Pairing of 16 active spin-½ fermions in momentum shells of a periodic square: quasi-spin bounds

Above two frozen levels, the model keeps six levels at ε = 0, 2, 3, 6, 7, 8 (in model units), with room for Ω = 4, 4, 8, 4, 4, 8 time-reversed pairs. All 16 spin-½ fermions are paired (seniority 0). With p_j pairs in level j, and S₊ = Σ S_j₊ creating a pair in any state,
H = 4 p₂ + 6 p₃ + 12 p₄ + 14 p₅ + 16 p₆ − G S₊S₋, G = 1.5.
Bound the lowest energy E in this sector.

Bounds are rounded outwards (lower ones down, upper ones up), and the terms that go into them to the safe side. Gaps come from the printed numbers, unless stated otherwise.

The levels are quasi-spins 2, 2, 4, 2, 2, 4, with S_j₊S_j₋ = p_j(Ω_j − p_j + 1). The Fermi sea p = (4, 4, 0, 0, 0, 0) gives E ≤ 16 − 1.5·(4·1 + 4·1) = 4. The total quasi-spin is ≤ 16, so its Casimir gives S₊S₋ ≤ 8·25 = 200 and E ≥ 16 − 1.5·200 = −284. The state φ that attains 200 fills each level to 1/4, and has energy (1/4)·296 − 300 ≤ −226.0.

Pair vibrations (RPA). Close the lowest level, with four pairs and energy 0. Let b = S_j₋/√Ω_j above and S_j₊/√Ω_j below. Then b†b is at most the number of excitations and [b, b†] ≤ 1, so Bogoliubov's sum of squares for true bosons, if stable, still bounds H from below. Give the bosons the coupling 0.13, and bound the other 1.37 of G by the Casimir. The modes solve
4/z + 4/(4 − z) + 8/(6 − z) + 4/(12 − z) + 4/(14 − z) + 8/(16 − z) = 1/0.13.
At z = 2.37 the left side is at most 1.6878 + 2.4540 + 2.2039 + 0.4154 + 0.3440 + 0.5870 < 1/0.13, so this chemical potential is stable, and the root below that is ≤ 1.18. Its shift from the closed level gives the zero-point energy, and the four extra pairs count at the chemical potential, so E ≥ 0 + 4·2.37 − (1.18 − 0) − 1.37·200 ≥ −265.7.

Schur complement. The state φ draws 8 of 32 places without replacement, so its energy variance is (8·24/31)·[3760/32 − (296/32)²] ≤ 197.81. Orthogonal to φ the quasi-spin is ≤ 15, so S₊S₋ ≤ 7·24 and H ≥ 16 − 1.5·168 = −236. The lower root of (−226 − E)(−236 − E) = 197.81 gives E ≥ −246.0.

Two-level pieces. Write H as a sum of five pieces, each with one step of the spectrum and a share of G, so that E is at least the sum of their minima. With q pairs above level k, a piece is tridiagonal in q, for two quasi-spins that Perron–Frobenius makes maximal.
k | piece | quasi-spins | q | lowest ≥
1 | 4 q − 0.315 S₊S₋ | 2, 14 | 4 to 8 | −36.25
2 | 2 q − 0.195 S₊S₋ | 4, 12 | 0 to 8 | −27.81
3 | 6 q − 0.63 S₊S₋ | 8, 8 | 0 to 8 | −104.75
4 | 2 q − 0.195 S₊S₋ | 10, 6 | 0 to 8 | −33.89
5 | 2 q − 0.165 S₊S₋ | 12, 4 | 0 to 8 | −29.79
Piece 1 has diagonal (−16.76, −19.69, −21.36, −21.77, −20.92) and off-diagonal −0.315·(√480, √828, √924, √672). Shifted by 36.25, its pivots are 19.5, 14.1, 9.07, 4.37, 0.076 > 0.
Summing all five, E ≥ −232.49.

Barta. No off-diagonal element of H is positive, so E is at least the least local energy Hψ/ψ of any ψ > 0. With the amplitude Π x_j^p_j on each placement of the 8 pairs, Hψ/ψ = Σ 2ε_j p_j − G[8 + (Σ p_j/x_j)(Σ (Ω_j − p_j) x_j)]. For x = 1, 0.912, 0.87, 0.768, 0.74, 0.713, the five lowest of the 1,063 fillings p and the highest are
(0, 0, 0, 4, 4, 0): 104 − 1.5·(8 + 10.61374·20.312) ≥ −231.38
(0, 0, 0, 0, 0, 8): 128 − 1.5·(8 + 11.2202·20.64) ≥ −231.38
(0, 0, 0, 4, 3, 1): 106 − 1.5·(8 + 10.665·20.339) ≥ −231.38
(0, 0, 0, 4, 0, 4): 112 − 1.5·(8 + 10.81844·20.42) ≥ −231.37
(0, 0, 0, 4, 2, 2): 108 − 1.5·(8 + 10.7161·20.366) ≥ −231.37
(4, 0, 0, 0, 0, 4): 64 − 1.5·(8 + 9.6101·19.492) ≥ −228.99
So E ≥ −231.38.

The projected BCS state (S₁₊ + 0.91 S₂₊ + 0.88 S₃₊ + 0.77 S₄₊ + 0.74 S₅₊ + 0.71 S₆₊)⁸|0⟩/8! has a squared norm of about 516229, the t⁸ coefficient of (1 + t)⁴ (1 + 0.8281 t)⁴ (1 + 0.7744 t)⁸ (1 + 0.5929 t)⁴ (1 + 0.5476 t)⁴ (1 + 0.5041 t)⁸. It has ⟨p⟩ ≈ 1.33, 1.16, 2.21, 0.897, 0.841, 1.57 and, from unrounded values, Σ 2ε_j⟨p_j⟩ ≤ 65.5454 and ⟨S₊S₋⟩ ≥ 197.1295, so E ≤ 65.5454 − 1.5·197.1295 ≤ −230.148. Barta's least and greatest local energies Hψ/ψ for a converged ψ > 0 (1,063 components, 30 ms) give −230.155 ≤ E ≤ −230.154, with ⟨p⟩ ≈ 1.33, 1.17, 2.18, 0.899, 0.843, 1.58. That upper bound is a gain of 234.154 on the sea, of which this projected state misses 0.0026%.

The column G = 1.5 gives the gap from each lower bound above to −230.154, as a share of that gain. The other two use their own gains, and retuned, unrounded bounds.
method | G = 0.375 | G = 1.5 | G = 6 | time
Casimir | 138% | 23% | 5.2% | <1 ms
bosons | 78% | 15% | 3.5% | 0.1 s
Schur | 111% | 6.8% | 0.039% | <1 ms
two-level pieces | 24% | 1.0% | 0.052% | 0.1 s
Barta | 11% | 0.52% | 0.026% | 40 ms